Choosing moments to bound the energy of a seven-site cluster with 10 bonds in the Hubbard model

The seven sites have one orbital each, and the 10 bonds are 1–2–3–4–5–6, 1–3, 1–5, 1–6, 3–7 and 5–7. The Hamiltonian is H = −t Σ hᵢⱼ + U Σ nᵢ↑nᵢ↓, where hᵢⱼ = Σσ (c†ᵢσ cⱼσ + h.c.) hops along a bond. Here t = −1 and U = 6, so energies are in units of |t|.

E₀ is the lowest energy of this finite lattice model with six electrons. Which of 10 families of constraints raise a lower bound on it most cheaply?

Bounds are rounded outwards (lower ones down, upper ones up). Unless stated otherwise, gaps and percentages come from the printed numbers.

The one-electron levels are −2.460, −1.381, −1, 0, 0.766, 1 and 3.075, so six free electrons close a shell below a gap of 1.000, at a total of −9.68. With the interaction, the best determinant found, which breaks spin symmetry with |n↑ − n↓| up to 0.88, gives E₀ ≤ −4.000, and a Lanczos vector of spin 0 over 1225 determinants gives E₀ ≤ −4.945. Their difference, 0.945, serves as the correlation energy.

A ground state makes the matrix ⟨A†B⟩ positive semidefinite for A, B in any list of operators, and has ⟨A†(Σnᵢ − 6)⟩ = 0, so the least ⟨H⟩ under these conditions is a lower bound. The first list has 1, cᵢσ, nᵢ, nᵢ↑nᵢ↓, cᵢ↑cᵢ↓, the spins Sᵢ and their adjoints. Averaging over spin rotations and the four permutations of the sites that preserve H leaves 75 unknown moments, and the bound is −9.530. No state has the optimal moments found. They make site 1 empty, single and double with probabilities p₀ = 0.000, p₁ = 1.000 and p₂ = 0.000, for which Cauchy–Schwarz limits √(⟨h₁₂⟩² + ⟨h₁₃⟩² + ⟨h₁₅⟩² + ⟨h₁₆⟩²) to √(8p₁)(√p₀ + √p₂) = 0.00, yet they have √(1.317² + 0.434² + 0.434² + 1.317²) = 1.96.

At site 1 the equations of motion are
  [c₁↑, H] = c₂↑ + c₃↑ + c₅↑ + c₆↑ + 6n₁↓c₁↑,
  [n₁↓c₁↑, H] = 6n₁↓c₁↑ + (n₁↓c₂↑ − S⁻₁c₂↓ + c†₂↓c₁↑c₁↓) + (n₁↓c₃↑ − S⁻₁c₃↓ + c†₃↓c₁↑c₁↓) + (n₁↓c₅↑ − S⁻₁c₅↓ + c†₅↓c₁↑c₁↓) + (n₁↓c₆↑ − S⁻₁c₆↓ + c†₆↓c₁↑c₁↓).
They suggest some of these 10 candidates, each taken together with adjoints, spin-rotated images and i ↔ j:
- Hubbard operators: nᵢ↓cᵢ↑ on the 7 sites
- bond hops: c†ᵢσ cⱼσ′ on the 10 bonds
- bond pairs: cᵢσ cⱼσ′ on the 10 bonds
- spin-dressed electrons: Sᶻᵢcⱼ↑ + S⁻ᵢcⱼ↓ on the 10 bonds
- pair-dressed holes: c†ⱼ↓cᵢ↑cᵢ↓ on the 10 bonds
- electron triples: cᵢ↑cᵢ↓cⱼ↑ on the 10 bonds
- spin-dressed Hubbard operators: Sᶻᵢ(nⱼ↓ − ½)cⱼ↑ + S⁻ᵢ(nⱼ↑ − ½)cⱼ↓ on the 10 bonds
- distant spin dressings: Sᶻᵢcₖ↑ + S⁻ᵢcₖ↓ on the 11 pairs i, k two bonds apart
- two-site density matrices: ρ ⪰ 0 on the 10 bonds
- three-site density matrices: ρ ⪰ 0 on the 18 connected triples

Each round tries every candidate left. The table gives the share of the remaining gap that it closes, and in brackets the moments that it adds. Of those that close at least 2% and a third of the round's largest share, the best per added moment is kept. A row ends when its family is kept. We stop after six rounds. Figures for sets whose bounds aren't printed use unrounded values.

candidate | round 1 | round 2 | round 3 | round 4 | round 5 | round 6
Hubbard operators | 72% (27) | 60% (15)
bond hops | 61% (113) | 44% (105) | 5% (105) | 6% (82) | 2% (82) | 3% (64)
bond pairs | 34% (61) | 21% (53) | 0.3% (53) | 0% (43) | 0% (43) | 0% (43)
spin-dressed electrons | 0% (106) | 22% (94) | 52% (122)
pair-dressed holes | 37% (96) | 9% (88) | 4% (122) | 12% (173) | 9% (242) | 12% (286)
electron triples | 0% (97) | <0.1% (89) | 0% (89) | 0.1% (79) | 0% (79) | 0% (79)
spin-dressed Hubbard operators | 0% (126) | 5% (114) | 10% (122) | 42% (158)
distant spin dressings | 0% (112) | 10% (112) | 36% (123) | 39% (185) | 45% (279)
two-site density matrices | 38% (12)
three-site density matrices | 76% (467) | 62% (455) | 53% (440) | 37% (364) | 38% (308) | 33% (268)

round | added | moments | largest block | seconds for the kept set | E₀ ≥ | gap/correlation energy
1 | two-site density matrices | 87 | 8 | 0.08 | −7.789 | 301%
2 | Hubbard operators | 102 | 8 | 0.09 | −6.088 | 121%
3 | spin-dressed electrons | 224 | 16 | 0.1 | −5.489 | 58%
4 | spin-dressed Hubbard operators | 382 | 24 | 0.2 | −5.262 | 34%
5 | distant spin dressings | 661 | 33 | 0.5 | −5.120 | 19%
6 | three-site density matrices | 929 | 33 | 1.2 | −5.063 | 12%

The spin-dressed electrons work together with the two-site density matrices: they raise the bound by under 0.001 in round 1, but by 0.637 in round 2. Once the Hubbard operators are in, the gain from bond hops falls from 1.255 to 0.057. Leaving one family out of the final set multiplies its gap by 1.00 (two-site density matrices), 4.5 (Hubbard operators), 2.9 (spin-dressed electrons), 2.0 (spin-dressed Hubbard operators), 1.67 (distant spin dressings) and 1.48 (three-site density matrices).

Here are some uncertified moments of the optima found, beside the symmetry-averaged trial state's. Some spin correlations are left out.

moment | round 1 | round 2 | round 6 | trial state
⟨n₁⟩ | 0.894 | 0.870 | 0.871 | 0.874
⟨n₂⟩ | 0.881 | 0.871 | 0.843 | 0.824
⟨n₃⟩ | 0.858 | 0.812 | 0.827 | 0.823
⟨n₄⟩ | 0.814 | 0.882 | 0.894 | 0.916
⟨n₁↑n₁↓⟩ | 0.035 | 0.057 | 0.071 | 0.080
⟨n₂↑n₂↓⟩ | 0.029 | 0.030 | 0.030 | 0.029
⟨n₃↑n₃↓⟩ | 0.023 | 0.044 | 0.047 | 0.045
⟨n₄↑n₄↓⟩ | 0.009 | 0.024 | 0.031 | 0.033
⟨h₁₂⟩ | −1.052 | −0.860 | −0.878 | −0.935
⟨h₁₃⟩ | −0.616 | −0.561 | −0.498 | −0.484
⟨h₂₃⟩ | −0.924 | −0.775 | −0.614 | −0.561
⟨h₃₄⟩ | −0.889 | −0.804 | −0.701 | −0.687
⟨S₁·S₂⟩ | – | – | −0.227 | −0.254
⟨S₁·S₃⟩ | – | – | −0.036 | −0.052
⟨S₂·S₃⟩ | – | – | −0.035 | 0.014
⟨S₃·S₄⟩ | – | – | −0.252 | −0.292

With the multipliers checked in interval arithmetic, the families kept give −5.063 ≤ E₀ ≤ −4.945. For other values of U, here is the bracket with the first list and Hubbard operators, and the share of it that one more family closes.

U | −8 | −2 | 1 | 2 | 4 | 8 | 16
E₀ ≤ | −26.915 | −12.969 | −8.324 | −7.168 | −5.686 | −4.465 | −3.610
E₀ ≥ | −27.735 | −13.174 | −8.415 | −7.609 | −6.756 | −5.887 | −5.240
bond hops | 3% | 1% | 9% | 15% | 8% | 3% | 2%
bond pairs | 0% | 0% | 0% | 0% | 0% | 0% | 0%
spin-dressed electrons | 13% | 43% | 73% | 75% | 59% | 57% | 56%
pair-dressed holes | 27% | 21% | 14% | 6% | 3% | 2% | 2%
electron triples | 0% | 0% | 0% | 0% | 0% | 0% | 1%
spin-dressed Hubbard operators | 13% | 24% | 21% | 9% | 8% | 15% | 26%
distant spin dressings | 6% | 26% | 47% | 42% | 29% | 25% | 24%
two-site density matrices | 0% | 0% | 0% | 1% | 6% | 17% | 38%
three-site density matrices | 49% | 45% | 46% | 54% | 55% | 60% | 65%